A one-dimensional cluster A₃BC with contact forces

The real line holds three bosons A of mass 2, one particle B of mass 2 and one particle C of mass 1. H = Σpᵢ²/2mᵢ + Σgᵢⱼδ(xᵢ − xⱼ) over ten pairs (ħ = 1), where g(AA) = −3, g(AB) = 0, g(AC) = −1 and g(BC) = −1. Is A₃BC stable, and where is the bottom E of its spectrum?

Decimal bounds, including those on the margin of stability, are rounded outwards (lower ones down, upper ones up). Percentages come from the printed bounds.

A pair of reduced mass μ has the cusp exp(−κ|x|), with κ = −μg: κ(AA) = 3 × 1 = 3, κ(AB) = 0 × 1 = 0, κ(AC) = 1 × 2/3 = 2/3 and κ(BC) = 1 × 2/3 = 2/3. So A₂ is bound at −½ × 3 × 3 = −9/2, AC is bound at −½ × 2/3 × 1 = −1/3 and BC is bound at −½ × 2/3 × 1 = −1/3.

Hall–Post: the internal kinetic energy is the sum of the pairs' relative ones with weights (mᵢ + mⱼ)/9, and each weight divides that pair's energy. That gives E ≥ −3 × (9/2)/(4/9) − 3 × (1/3)/(1/3) − (1/3)/(1/3) = −275/8 = −34.3750.

Barta: E is at least the least Hψ/ψ of any positive ψ. The product ψ of the ten cusps cancels every δ, and decays in each gap at the rate a = Σκ of the pairs spanning it. With vᵢ = −∂ᵢ ln ψ/mᵢ, the ten orderings up to reflection have
ordering | a | v | Hψ/ψ = −Σ½mv² | probability
AAABC | 20/3, 22/3, 2, 8/3 | −10/3, −1/3, 8/3, −1/3, 8/3 | −22 | 5/52
AAACB | 20/3, 22/3, 2, 2/3 | −10/3, −1/3, 8/3, 4/3, 1/3 | −58/3 | 5/13
AABAC | 20/3, 22/3, 8, 8/3 | −10/3, −1/3, −1/3, 8/3, 8/3 | −22 | 5/208
AABCA | 20/3, 22/3, 8, 20/3 | −10/3, −1/3, −1/3, 4/3, 10/3 | −70/3 | 1/104
AACAB | 20/3, 22/3, 22/3, 2/3 | −10/3, −1/3, 0, 10/3, 1/3 | −202/9 | 15/143
AACBA | 20/3, 22/3, 22/3, 20/3 | −10/3, −1/3, 0, 1/3, 10/3 | −202/9 | 3/286
ABAAC | 20/3, 22/3, 8, 8/3 | −10/3, −1/3, −1/3, 8/3, 8/3 | −22 | 5/208
ABACA | 20/3, 22/3, 8, 20/3 | −10/3, −1/3, −1/3, 4/3, 10/3 | −70/3 | 1/104
ACAAB | 20/3, 8, 22/3, 2/3 | −10/3, −4/3, 1/3, 10/3, 1/3 | −70/3 | 5/52
BAAAC | 2/3, 22/3, 8, 8/3 | −1/3, −10/3, −1/3, 8/3, 8/3 | −22 | 25/104
The least value, in AABCA, ABACA and ACAAB, proves E ≥ −70/3 ≥ −23.3334. The probabilities go as 1/Πa, and averaging gives E ≤ −826/39 ≤ −21.1794.

The v need not be a gradient. Squaring ∂ᵢ + mᵢvᵢ proves E ≥ −max Σ½mv² whenever the separation speeds of two neighbours, before and after their exchange, add up to at least −2g: 6 for AA, 0 for AB, 2 for AC and 2 for BC. The optimum rounds to this, with v reversed and negated in mirror images.
ordering | v | Σ½mv²
AAABC | −3.31, −0.31, 2.69, −0.3, 2.49 | 21.47835
AAACB | −3.6, −0.6, 2.4, 1.74, 0.95 | 21.4963
AABAC | −3.3, −0.3, −0.36, 2.63, 2.64 | 21.5113
AABCA | −3.23, −0.23, −0.31, 1.2, 3.19 | 21.478
AACAB | −3.39, −0.39, 0.42, 3.08, 0.47 | 21.4397
AACBA | −3.34, −0.34, 0.04, 0.53, 3.14 | 21.4125
ABAAC | −3.24, −0.4, −0.34, 2.66, 2.68 | 21.44
ABACA | −3.13, −0.42, −0.34, 1.28, 3.26 | 21.5357
ACAAB | −3.27, −1.02, 0.17, 3.17, 0.46 | 21.5025
BAAAC | −0.43, −3.27, −0.27, 2.73, 2.48 | 21.4788
In BAAAC, for instance, BA has −2.84 + 2.84 = 0 with ABAAC, AA has 2 × 3 = 6 and AC has −0.25 + 2.25 = 2 with BAACA. Hence E ≥ −21.5357.

For an upper bound, let the rate in a gap depend freely on the two groups that it separates: a = 6.8 for A–A₂BC, 1.1 for B–A₃C, 2.6 for C–A₃B, 7.8 for A₂–ABC, 7.5 for AB–A₂C, 8 for AC–A₂B and 2.8 for BC–A₃.
ordering | probability | v | Σ½mv² | contacts Σga
AAABC | 0.1178 | −3.4, −0.5, 2.5, 0.1, 2.6 | 21.45 | −20.4 − 23.4 − 2.6 = −46.4
AAACB | 0.2785 | −3.4, −0.5, 2.5, 1.7, 0.55 | 19.81 | −20.4 − 23.4 − 2.8 − 1.1 = −47.7
AABAC | 0.0412 | −3.4, −0.5, −0.1, 2.7, 2.6 | 22.49 | −20.4 − 2.6 = −23
AABCA | 0.0158 | −3.4, −0.5, −0.1, 1.2, 3.4 | 24.10 | −20.4 − 8 − 6.8 = −35.2
AACAB | 0.1040 | −3.4, −0.5, 0.3, 3.2, 0.55 | 22.40 | −20.4 − 7.8 − 7.5 = −35.7
AACBA | 0.0168 | −3.4, −0.5, 0.3, 0.35, 3.4 | 23.54 | −20.4 − 7.8 − 7.5 = −35.7
ABAAC | 0.0429 | −3.4, −0.35, −0.25, 2.7, 2.6 | 22.42 | −24 − 2.6 = −26.6
ABACA | 0.0164 | −3.4, −0.35, −0.25, 1.2, 3.4 | 24.03 | −8 − 6.8 = −14.8
ACAAB | 0.1014 | −3.4, −1.2, 0.25, 3.2, 0.55 | 22.89 | −6.8 − 8 − 22.5 = −37.3
BAAAC | 0.2652 | −0.55, −3.2, −0.25, 2.7, 2.6 | 21.28 | −22.5 − 24 − 2.6 = −49.1
The unrounded entries give E ≤ −21.3600, and sums of 3, 8 and 24 such functions, with identical particles told apart and then symmetrized, give −21.3764, −21.3931 and −21.3968 (2.9 s).

Against E ≤ −21.3968, relative gaps are 61% for Hall–Post, 9.1% for Barta and 0.39% for the unrounded v, whose bound is −21.4803 (30 ms). Uncertified, the optimum's multipliers (and the trial state) give probability 0.285 (0.272) to BAAAC, 0.213 (0.261) to AAACB and 0.162 (0.127) to AAABC, the trial state's three likeliest orderings, while ⟨δ⟩ is 4.08 (4.07) for AA, 0.76 (0.84) for AB, 1.75 (1.74) for AC and 1.04 (0.92) for BC.

The same bound on the fragments gives thresholds of at least −20.8793 for B + A₃C, −55/3 for BC + A₃, at least −18.0001 for C + A₃B, at least −6.3205 for A + A₂BC, at least −5.7933 for AB + A₂C, at least −5.2640 for A₂ + ABC and at least −4.8335 for AC + A₂B. So A₃BC is stable, by at least 0.5175, or about 2.4% of |E|.